Building the Kantorovich potential of four electrons on 8 sites of a face-centred cubic lattice

A finite lattice model has four electrons, at most one per site. With coordinates in units of 1/√2, the sites are A (1,0,0), B (2,1,0), C (0,0,1), D (2,0,1), E (1,1,1), F (1,0,2), G (2,1,2), H (1,2,2). The softened Coulomb pair energy 120/√(r² + 2) is rounded to w = 69, 60, 54, 49 at squared distances r² = 1, 2, 3, 4. The mean occupations are ρ = A 0.8, B 0.7, C 0.5, D 0.5, E 0.5, F 0.4, G 0.3, H 0.3. A plan is a mixture of configurations (lists of occupied sites) with these means, and V is the least mean repulsion of any plan. No quantum state with these occupations has less.

The pair energies are
   B  C  D  E  F  G  H
A 69 69 69 69 60 54 49
B    54 69 69 54 60 54
C       60 69 69 54 54
D          69 69 69 54
E             69 69 69
F                69 60
G                   69

Given any potential u on the sites, call a configuration's repulsion minus its sum of u its net energy. If c is the lowest of the 70 net energies, averaging gives V ≥ c + Σ u_i ρ_i. Start from the Hartree potential Σ_{j≠i} w_ij ρ_j, rounded: u = A 207, B 207, C 218, D 233, E 242, F 228, G 230, H 210. The lowest is CDEG, with c = 390 − 218 − 233 − 242 − 230 = −533, so V ≥ −533 + 880.2 = 347.2.

If every lowest configuration has at most k electrons in a set S, but ρ(S) > k, raising u on S by δ gains δ(ρ(S) − k), until a fuller configuration ties. Each step scans many sets for an S with a large gain. It lists the configurations that are lowest, then one that ties with them soonest and its present net energy.
1. S = AB has ρ = 1.5 but gets none from CDEG. BCDH has 1 there, at 345 − 207 − 218 − 233 − 210 = −523, so δ = 10. Now u = (217, 217, 218, 233, 242, 228, 230, 210), c = −533, V ≥ 362.2.
2. S = ABDE has ρ = 2.5 but gets at most 2 from BCDH, BCFG, CDEG. ADEG has 3 there, at 399 − 217 − 233 − 242 − 230 = −523, so δ = 10. Now u = (227, 227, 218, 243, 252, 228, 230, 210), c = −553, V ≥ 367.2.
3. S = ACF has ρ = 1.7 but gets 1 from ADEG, ADEH, BCDH, CDEG. ADFH has 2 there, at 361 − 227 − 243 − 228 − 210 = −547, so δ = 6. Now u = (233, 227, 224, 243, 252, 234, 230, 210), c = −559, V ≥ 371.4.
4. S = AC has ρ = 1.3 but gets 1 from ADEG, ADEH, ADFH, AEFG, BCDH, CDEG. ACDG has 2 there, at 375 − 233 − 224 − 243 − 230 = −555, so δ = 4. Now u = (237, 227, 228, 243, 252, 234, 230, 210), c = −563, V ≥ 372.6.
5. S = ABCDEF has ρ = 3.4 but gets 3 from ACDG, ACDH, ACEG, ADEG, ADEH, ADFH, AEFG, BCDH, CDEG. ADEF has 4 there, at 405 − 237 − 243 − 252 − 234 = −561, so δ = 2. Now u = (239, 229, 230, 245, 254, 236, 230, 210), c = −569, V ≥ 373.4.
6. S = AB has ρ = 1.5 but gets at most 1 from ACDG, ACDH, ACEG, ADEF, ADEG, ADEH, ADFH, AEFG, BCDH, CDEG. ABCG has 2 there, at 360 − 239 − 229 − 230 − 230 = −568, so δ = 1. Now u = (240, 230, 230, 245, 254, 236, 230, 210), c = −570, V ≥ 373.9.

The lowest configurations can now be mixed into ρ, and such a plan attains the bound:
probability | configuration | repulsion | sum of u
0.3 | ABEF | 69 + 69 + 60 + 69 + 54 + 69 = 390 | 960
0.2 | ABCG | 69 + 69 + 54 + 54 + 60 + 54 = 360 | 930
0.2 | BCDH | 54 + 69 + 54 + 60 + 54 + 54 = 345 | 915
0.1 | ACDH | 69 + 69 + 49 + 60 + 54 + 54 = 355 | 925
0.1 | ADEF | 69 + 69 + 60 + 69 + 69 + 69 = 405 | 975
0.1 | ADEG | 69 + 69 + 54 + 69 + 69 + 69 = 399 | 969
Hence V = 0.3·390 + 0.2·360 + 0.2·345 + 0.1·355 + 0.1·405 + 0.1·399 = 373.9, which is 65.66 below the mean field, Σ_{i<j} w_ij ρ_i ρ_j = 439.56. Relative to that 65.66, the gap was 41% initially, 18% after step 1, 3.8% after step 3 and 0.76% after step 5.

Other starting points would have given:
trial potential | u, rounded | lowest | V ≥ | gap
zero | 0, 0, 0, 0, 0, 0, 0, 0 | BCDH, BCFH, BCGH | 345 | 44%
the Fermi–Amaldi potential, 3/4 of Σ_{j≠i} w_ij ρ_j | 155, 155, 163, 174, 181, 171, 172, 158 | CDGH | 351.9 | 34%
the potential of ρ less the one unit of charge nearest the site (its own first) | 193, 186, 183, 198, 207, 187, 181, 162 | BCDE, BCDH | 372.3 | 2.4%